Magnetization steps of spins 1/2 on a sawtooth ring of 6 triangles

All 12 sites have spin s = 1/2. H = Σ J Sᵢ·Sⱼ over 18 bonds:
J = 1 on the path 1–2–…–12, 1–3, 1–11, 1–12, 3–5, 5–7, 7–9, 9–11
Bound the lowest energy E(S) of each total spin. With M the total Sᶻ, which M are provably the ground state's in H − hM?

Bounds on E(S) are rounded outwards (lower ones down, upper ones up). Gaps, steps and percentages come from the printed numbers.

The polarized state has E(6) = 18×0.25 = 4.5. A magnon Σ uᵢS⁻ᵢ lowers this by ε if εuᵢ = Σⱼ J sⱼ(uᵢ − uⱼ). Here Σⱼ J sⱼ is 2 on {1,3,5,7,9,11} and 1 on {2,4,6,8,10,12}, which leads to ε(ε − 1)(ε − 2)(ε − 3)(ε² − (5/2)ε + 3/4)²(ε² − (7/2)ε + 9/4)² = 0. The largest ε is 3. Magnons are bosons whose hard cores and SᶻSᶻ repulsion (J > 0) only raise the energy, so E(6 − k) ≥ 4.5 − 3k, and ε is the saturation field. A mode with this ε has u = 1 on {1,5,9} and −1 on {3,7,11}, and 0 elsewhere.

For S = 4, split H − 3M into solvable pieces, whose minima add up to a lower bound. S(A) sums the spins on the sites A. M′ is a piece's own M:
  0.5 S(1,2,3)² − 1.5M′ is least at spin 1/2: 0.5×0.75 − 1.5×(1/2) = −0.375; likewise S(1,11,12)², S(3,4,5)², S(5,6,7)², S(7,8,9)² and S(9,10,11)²
The pieces' fields total 2×1.5 = 3 on 1, 3, 5, 7, 9, 11; 1.5 on 2, 4, 6, 8, 10, 12. The field missing on single spins costs at most 6×1.5×(1/2) = 4.5. Subtract the squares' s(s+1) terms, 6.75. The sum is −6×0.375 − 4.5 − 6.75 = −13.5, so at M = S, E(S) ≥ −13.5 + 3S.

A moment bound minimizes ⟨H⟩ requiring only ⟨O†O⟩ ≥ 0 for spin polynomials O of a given degree (at degree 3, scalars and vectors on connected sites), and that S² acts as S(S+1) in the moments used. From degree 2 it also uses two facts about a sector's lowest state: ⟨[H, Sᵢ·Sⱼ×Sₖ]⟩ = 0, and ⟨[O, [H, O]]⟩ ≥ 0 for O = Σ c Sᵢ·Sⱼ. At S = 4 the sizes are 9 (<0.1 s), 154 (0.2 s) and 434 (0.5 s) moments. Certified bounds on E(S), with the pieces retuned for each S:
S | multiplets | magnons ≥ | pieces ≥ | degree 1 ≥ | degree 2 ≥ | degree 3 ≥ | trial ≤
5 | 11 | 1.500 | 1.500 | −3.987 | 1.499 | 1.499 | 1.500
4 | 54 | −1.500 | −1.500 | −5.580 | −1.257 | −1.192 | −1.188
3 | 154 | −4.500 | −4.500 | −6.501 | −3.194 | −3.134 | −3.105
2 | 275 | −7.500 | −4.500 | −6.751 | −4.109 | −3.915 | −3.829
1 | 297 | −10.500 | −4.500 | −6.751 | −4.443 | −4.322 | −4.240
0 | 132 | −13.500 | −4.500 | −6.751 | −4.501 | −4.501 | −4.499

Relative to the spectrum's width, about 4.5 + 4.499 = 8.999, the worst gaps to the trial energies are 100% for magnons (at S = 0), 16% for pieces (at S = 3), 61% for degree 1 (at S = 5), 3.1% for degree 2 (at S = 2) and 0.96% for degree 3 (at S = 2).

M = S is lowest wherever its trial energy − hS is below the lower bound − hS′ of every other spin S′. That proves these steps below saturation:
  M = 0 between h = 0 and −4.322 + 4.499 = 0.177
  M = 1 between h = −4.24 + 4.5 = 0.26 and −3.915 + 4.24 = 0.325
  M = 2 between h = −3.829 + 4.322 = 0.493 and −3.134 + 3.829 = 0.695
  M = 3 between h = −3.105 + 3.915 = 0.81 and −1.192 + 3.105 = 1.913
  M = 4 between h = −1.188 + 3.134 = 1.946 and 1.5 + 1.188 = 2.688
  M = 5 between h = 1.5 + 1.192 = 2.692 and 4.5 − 1.5 = 3
The widest of these, at 1/2 of the full M, spans 37% of the saturation field.